The vorticity at which a superconducting ring nucleates in a non-uniform field

The linearized Ginzburg–Landau operator H = (−i∇ − A)² acts on the continuum ring 1/3 < r < 1, with ∂ψ/∂r = 0 at r = 1/3 and ∂ψ/∂r = 0 at r = 1. The field is B = 6 − 4r², in the hole too, so A_φ = 3r − r³. Which angular factor e^(imφ) has the lowest level E, and what is E?

Bounds are rounded outwards (lower ones down, upper ones up). Gaps come from the printed numbers.

The enclosed flux is Φ = 3r² − r⁴ quanta, and sector m has the potential (m − Φ)²/r². Since 26/81 ≤ Φ ≤ 2, any m < 0 or m > 2 has a higher potential everywhere than the nearer of those two, and can't be lowest. Put r = 1/3 + (2/3)x and call the radial function f(x). For f > 0 obeying the boundary conditions, a sector's lowest level lies within the range of Hf/f (Barta). When its numerator and denominator are expanded in x^j(1 − x)^(n − j), with n the larger degree, Hf/f is a weighted mean of the ratios of their coefficients. Numerical solutions suggest separating the sectors at 1.7.

m = 1: Hf = [−(6561 + 26244x + 26244x²)f″ − (13122 + 26244x)f′ + (12100 − 44000x + 3040x² + 81280x³ + 9664x⁴ − 34304x⁵ − 6656x⁶ + 4096x⁷ + 1024x⁸)f]/(2916 + 11664x + 11664x²), with f′(1) = 0 and f′(0) = 0.
  f = 3 + 2x² − 5x³ + 4x⁴ − x⁵, f′ = 4x − 15x² + 16x³ − 5x⁴,
  Hf/f = (5028 − 46317x + 246295x² − 31062x³ − 392827x⁴ + 256224x⁵ − 175440x⁶ + 108720x⁷ + 59328x⁸ − 52704x⁹ − 5376x¹⁰ + 8960x¹¹ − 512x¹³)/(4374 + 17496x + 20412x² + 4374x³ − 11664x⁴ − 7290x⁵ + 17496x⁶ − 5832x⁷).
The ratios are 5028/4374 ≈ 1.15, 19047/74358 ≈ 0.26, 82675/571536 ≈ 0.14, 1059269/2634606 ≈ 0.40, 6248058/8131266 ≈ 0.77, 19505787/17742402 ≈ 1.10, 37227474/28162728 ≈ 1.32, 46153854/32953716 ≈ 1.40, 37628388/28473282 ≈ 1.32, 19596249/17987346 ≈ 1.09, 5921667/8100648 ≈ 0.73, 732645/2471310 ≈ 0.30, −65610/459270 ≈ −0.14, −19683/39366 ≈ −0.50, all below 1.7.

m = 0: Hf = [−(6561 + 13122x)f″ − 13122f′ + (2704 + 15392x + 26688x² + 7168x³ − 15040x⁴ − 4224x⁵ + 1792x⁶ + 512x⁷)f]/(2916 + 5832x).
  f = 7 − 3x² + 2x³, f′ = −6x + 6x²,
  Hf/f = (29147 + 93238x − 28746x² + 4704x³ − 77280x⁴ + 1152x⁵ + 36000x⁶ − 6912x⁷ − 6912x⁸ + 1024x⁹ + 512x¹⁰)/(10206 + 20412x − 4374x² − 5832x³ + 5832x⁴).
The ratios are 29147/10206 ≈ 2.86, 384708/122472 ≈ 3.14, 2122011/638604 ≈ 3.32, 6628944/1918728 ≈ 3.45, 13103622/3700404 ≈ 3.54, 17119512/4811400 ≈ 3.56, 14903838/4292352 ≈ 3.47, 8487504/2606904 ≈ 3.26, 3002751/1036638 ≈ 2.90, 586116/244944 ≈ 2.39, 45927/26244 ≈ 1.75, all above 1.7.

m = 2: Hf = [−(6561 + 26244x + 26244x²)f″ − (13122 + 26244x)f′ + (73984 − 108800x − 51392x² + 102016x³ + 20032x⁴ − 34304x⁵ − 6656x⁶ + 4096x⁷ + 1024x⁸)f]/(2916 + 11664x + 11664x²).
  f = 3 + 14x² − 29x³ + 32x⁴ − 22x⁵ + 8x⁶ − x⁷, f′ = 28x − 87x² + 128x³ − 110x⁴ + 48x⁵ − 7x⁶,
  Hf/f = (19122 − 143517x + 1300291x² − 2691738x³ + 1421254x⁴ + 2743889x⁵ − 3860613x⁶ + 1843906x⁷ − 500480x⁸ − 210272x⁹ + 247744x¹⁰ − 23328x¹¹ − 38144x¹² + 8448x¹³ + 2048x¹⁴ − 512x¹⁵)/(4374 + 17496x + 37908x² + 39366x³ − 40824x⁴ − 14580x⁵ + 69984x⁶ − 83106x⁷ + 40824x⁸ − 5832x⁹).
The ratios are 19122/4374 ≈ 4.37, 143313/83106 ≈ 1.72, 1298863/742122 ≈ 1.75, 9852508/4114476 ≈ 2.39, 44404438/15727446 ≈ 2.82, 126369050/43624818 ≈ 2.90, 247657528/90362466 ≈ 2.74, 358213030/142115634 ≈ 2.52, 403491786/171094842 ≈ 2.36, 365317785/157765806 ≈ 2.32, 265097259/110579094 ≈ 2.40, 148149972/57882600 ≈ 2.56, 59525766/21912282 ≈ 2.72, 15574356/5667246 ≈ 2.75, 2243862/896670 ≈ 2.50, 118098/65610 ≈ 1.80, all above 1.7.

So the ground state has m = 1. Polynomials fitted to flatten Hf/f about the numerical energies, checked exactly, for it and for m = 2, which lies about 1.86 higher:
degree | E ≥ | E ≤ | m = 2 level ≥ | ≤ | E's gap/splitting | seconds
3 | −0.5 | 3.3 | −3 | 11 | 2.0 | 0.01
4 | −0.3 | 1.7 | −0.4 | 5.8 | 1.1 | 0.01
6 | 0.50 | 0.74 | 1.9 | 3.1 | 0.13 | 0.01
8 | 0.598 | 0.628 | 2.39 | 2.55 | 0.016 | 0.02
11 | 0.61213 | 0.61312 | 2.4646 | 2.4714 | 5.3e-4 | 0.04
15 | 0.6126139 | 0.6126230 | 2.467920 | 2.467999 | 4.9e-6 | 0.06

The candidate sectors' lowest levels are about 3.000 (m = 0), 0.613 (m = 1) and 2.468 (m = 2). The commutator bound H ≥ B would claim 2, which is false here: it omits a boundary term.

The lowest sector as B is scaled:
factor | m | lower | upper
0.3 | 0 | 0.2728 | 0.2729
0.55 | 1 | 0.6571 | 0.6572
0.85 | 1 | 0.4956 | 0.4957
1 | 1 | 0.6126 | 0.6127
1.1 | 1 | 0.7616 | 0.7617
So E is lower at factor 0.85 than at 0.55, although the field is stronger.